A particle in a polyiamond of 34 triangles

·· ·· ▼A ▲B ·· ▲C ·· ▲D ▼E ·· ··
·· ·· ▲F ▼G ▲H ▼I ▲J ▼K ▲L ▼M ▲N
▼O ▲P ▼Q ▲R ▼S ▲T ▼U ▲V ▼W ▲X ▼Y
▲Z ▼a ▲b ▼c ·· ▼d ▲e ▼f ▲g ▼h ··

These equilateral triangles of side 1 are joined along their common edges. Bound the lowest eigenvalue λ₁ of the continuum −∇² with hard walls. Where is the particle?

Bounds are rounded outwards (lower ones down, upper ones up), and the tabulated levels μ are rounded down. Gaps come from the printed bounds.

The area is 17√3/2, so Faber–Krahn gives λ₁ ≥ 1.234. Along the three lattice directions, chord lengths ℓ are at most (6, 4, 4) in S, T and U; (5, 4, 4) in G, H, I and J; (6, 4, 3) in V. Each chord costs at least π²/ℓ², |∇ψ|² is 2/3 of the three squared derivatives' sum, and no triangle, listed or not, has a smaller Σ1/ℓ² than the first, so λ₁ ≥ (2π²/3)(1/36 + 1/16 + 1/16) ≥ 1.005.

Crouzeix–Raviart functions are linear on each triangle and match only at edge midpoints. Their lowest level μ obeys μu = 16u − 4s, where s sums u over the other edges of an edge's two triangles. By Collatz–Wielandt, the largest s/u for any positive u on the 40 inner edges bounds μ from below:

edge | u | s | s/u ≤
AB | 8 | 26 | 3.250
BG | 26 | 8 + 30 + 54 = 92 | 3.539
CI | 39 | 66 + 73 = 139 | 3.565
DE | 11 | 39 | 3.546
DK | 39 | 11 + 71 + 58 = 140 | 3.590
FG | 30 | 26 + 28 + 54 = 108 | 3.600
FQ | 28 | 30 + 27 + 41 = 98 | 3.500
GH | 54 | 26 + 30 + 66 + 70 = 192 | 3.556
HI | 66 | 39 + 54 + 70 + 73 = 236 | 3.576
HS | 70 | 54 + 66 + 60 + 72 = 252 | 3.600
IJ | 73 | 39 + 66 + 71 + 85 = 261 | 3.576
JK | 71 | 39 + 73 + 85 + 58 = 255 | 3.592
JU | 85 | 73 + 71 + 80 + 82 = 306 | 3.600
KL | 58 | 39 + 71 + 37 + 60 = 207 | 3.569
LM | 37 | 58 + 60 + 14 = 132 | 3.568
LW | 60 | 58 + 37 + 70 + 50 = 215 | 3.584
MN | 14 | 37 + 11 = 48 | 3.429
NY | 11 | 14 + 24 = 38 | 3.455
OP | 12 | 27 + 16 = 43 | 3.584
PQ | 27 | 28 + 12 + 16 + 41 = 97 | 3.593
Pa | 16 | 12 + 27 + 8 + 10 = 57 | 3.563
QR | 41 | 28 + 27 + 60 + 32 = 147 | 3.586
RS | 60 | 70 + 41 + 32 + 72 = 215 | 3.584
Rc | 32 | 41 + 60 + 12 = 113 | 3.532
ST | 72 | 70 + 60 + 80 + 49 = 259 | 3.598
TU | 80 | 85 + 72 + 49 + 82 = 288 | 3.600
Td | 49 | 72 + 80 + 23 = 175 | 3.572
UV | 82 | 85 + 80 + 70 + 60 = 295 | 3.598
VW | 70 | 60 + 82 + 60 + 50 = 252 | 3.600
Vf | 60 | 82 + 70 + 32 + 30 = 214 | 3.567
WX | 50 | 60 + 70 + 24 + 25 = 179 | 3.580
XY | 24 | 11 + 50 + 25 = 86 | 3.584
Xh | 25 | 50 + 24 + 16 = 90 | 3.600
Za | 8 | 16 + 10 = 26 | 3.250
ab | 10 | 16 + 8 + 12 = 36 | 3.600
bc | 12 | 32 + 10 = 42 | 3.500
de | 23 | 49 + 32 = 81 | 3.522
ef | 32 | 60 + 23 + 30 = 113 | 3.532
fg | 30 | 60 + 32 + 16 = 108 | 3.600
gh | 16 | 25 + 30 = 55 | 3.438

So μ ≥ 16 − 4×18/5 = 8/5, from FG, HS, JU, TU, VW, Xh, ab and fg. Liu's bound 1/λ₁ ≤ 1/μ + (0.1893h)² allows for what such functions miss on triangles of side h. With h = 1 it gives λ₁ ≥ 1.513. From above, take a continuous piecewise linear ψ with these values on the lattice with h = 1/2, where dots lie on the wall:

         ·   ·   ·       ·       ·   ·   ·
           ·   0   ·   ·   ·   ·   1   ·
             ·   2   ·   4   ·   5   ·   ·   ·
           ·   4   6   9  11  12  11   8   4   ·
 ·   ·   ·   4   7  11  15  18  18  16  10   4   ·
   ·   1   3   5   7  11  17  20  19  14   7   ·
     ·   2   3   3   ·  10  15  16  14   8   ·
   ·   1   1   1   ·   ·   6   9   9   6   ·
 ·   ·   ·   ·   ·       ·   ·   ·   ·   ·

With Σψ² = 4676 and Σψψ′ = 12154 over neighbouring pairs, λ₁ ≤ 32(14028 − 12154)/(14028 + 12154) ≤ 2.291. On finer meshes, the same two methods give:

h | edges | μ | lower | upper | gap/upper | time
1/2 | 182 | 1.901 | 1.869 | 2.279 | 18% | 20 ms
1/4 | 772 | 1.998 | 1.989 | 2.146 | 7.3% | 40 ms
1/8 | 3176 | 2.0379 | 2.035 | 2.098 | 3.0% | 0.1 s
1/16 | 12880 | 2.054 | 2.053 | 2.080 | 1.3% | 1.2 s (also bounding λ₂ to λ₅)

Given λ₂ ≥ 3.43 from the last mesh, Lehmann–Goerisch with 3329 quartic functions narrows this to 2.06655 ≤ λ₁ ≤ 2.06671.

From the largest down, the probabilities in the best trial state, and in brackets those of the Crouzeix–Raviart eigenvector at h = 1 (both uncertified), are U 14.1% (12.0%), V 12.8% (8.9%), W 9.8% (6.4%), J 9.3% (10.3%), T 7.7% (8.2%), L 5.9% (4.8%), S 5.3% (7.8%), f 5.1% (3.1%), K 4.7% (5.8%), H 4.5% (6.8%), I 3.8% (6.4%), X 3.5% (2.1%) and the other 22 together 13.5% (17.4%).